Where the heavier nuclei go in HeH₄⁵⁺ as a piece of the face-centred cubic lattice

Sites 1–5 are fixed at (0,0,0), (0,0,2), (1,0,1), (2,1,1) and (3,2,1), in units of 1.4/√2. Arrangement I has He on 1; II has He on 3; III has He on 4; IV has He on 5. The other sites hold protons. An electron in ℝ³ has H = −½Δ − Σ Zᵢ/rᵢ in atomic units, Zᵢ being the 5 charges and rᵢ its distances to them. How do I, II, III and IV rank by the ground energy E, and by E + U with the nuclear repulsion U?

Bounds are rounded outwards (lower ones down, upper ones up). Differences and the percentage come from the printed bounds.

First, each one's point group, its repulsion, and the upper bound from an atomic orbital exp(−Zᵢrᵢ) on the best site:
I (C₁): U = 5/1.4 + 2/√3.92 + 3/√5.88 + 1/2.8 + 3/√13.72 is in [6.985826, 6.985827]. Site 1 feels the potential 1/1.4 + 1/1.98 + 1/2.42 + 1/3.70 ≈ 1.90, and gives E ≤ −3.89.
II (Cs): U = 7/1.4 + 1/√3.92 + 2/√5.88 + 2/2.8 + 2/√13.72 is in [7.584097, 7.584098]. Site 3 feels the potential 3/1.4 + 1/2.8 ≈ 2.50, and gives E ≤ −4.46.
III (Cs): U = 6/1.4 + 1/√3.92 + 4/√5.88 + 1/2.8 + 2/√13.72 is in [7.337454, 7.337455]. Site 4 feels the potential 2/1.4 + 2/2.42 ≈ 2.26, and gives E ≤ −4.23.
IV (Cs): U = 5/1.4 + 1/√3.92 + 2/√5.88 + 2/2.8 + 4/√13.72 is in [6.695475, 6.695476]. Site 5 feels the potential 1/1.4 + 1/2.8 + 2/3.70 ≈ 1.61, and gives E ≤ −3.60.

By Lieb's monotonicity theorem, E can't fall if none of the 10 distances shrinks. No matching of equal nuclei does that for any two of I, II, III and IV.

Write E = −k²/2. Relative to −½Δ + k²/2, each k/rᵢ has the eigenvalue 1/n on the nth shell of Sturmians (hydrogen orbitals with exponent k) about its site. Raising these to 1/(N+1) past shell N can only strengthen the attraction, and dropping them only weaken it, so finite matrices enclose E (Birman–Schwinger). The table has these enclosures, and how many of the 6 pairs they order.
N | I | II | III | IV | by E | by E+U | time
2 | [−5.61, −2.80] | [−5.68, −3.13] | [−5.64, −2.89] | [−5.60, −2.55] | 0 | 0 | 40 ms
4 | [−4.38, −3.64] | [−4.73, −4.13] | [−4.53, −3.89] | [−4.23, −3.28] | 0 | 0 | 70 ms
6 | [−4.16, −3.89] | [−4.59, −4.39] | [−4.37, −4.17] | [−3.90, −3.55] | 5 | 0 | 0.2 s
9 | [−4.087, −4.004] | [−4.542, −4.483] | [−4.321, −4.256] | [−3.79, −3.67] | 6 | 3 | 1.9 s

N = 9 leaves open I/IV, II/III, III/IV in E + U. The ground state is invariant under its point group, and the same shells give a floor ρ under the second invariant level. So an invariant Gaussian trial function with variance σ² has Temple's E ≥ ⟨H⟩ − σ²/(ρ − ⟨H⟩).
I: 565 functions (8.9 s) give E ≤ ⟨H⟩ ≤ −4.054780 and σ² ≤ 9.45×10⁻⁵; with ρ = −3.19, E(I) ≥ −4.054780 − 9.45×10⁻⁵/0.86478 ≥ −4.05489.
II: 359 functions (6.2 s) give E ≤ ⟨H⟩ ≤ −4.5201156 and σ² ≤ 0.000125; with ρ = −3.03, E(II) ≥ −4.5201156 − 0.000125/1.4901156 ≥ −4.520200.
III: 359 functions (6.2 s) give E ≤ ⟨H⟩ ≤ −4.295699 and σ² ≤ 0.000132; with ρ = −3.26, E(III) ≥ −4.295699 − 0.000132/1.035699 ≥ −4.29583.
IV: 359 functions (6.3 s) give E ≤ ⟨H⟩ ≤ −3.742212 and σ² ≤ 0.000104; with ρ = −3.27, E(IV) ≥ −3.742212 − 0.000104/0.472212 ≥ −3.74244.

With the best bounds above, the differences in E are III − II in [0.22428, 0.22451], I − III in [0.24080, 0.24105] and IV − I in [0.31234, 0.31268]. So II < III < I < IV. The widest enclosure is 0.029% of the least difference between II and IV, 0.7776756. The differences in E + U are IV − I in [0.02198, 0.02233], III − IV in [0.08836, 0.08873] and II − III in [0.02214, 0.02236]. So I < IV < III < II. I beats IV although its nuclei repel more.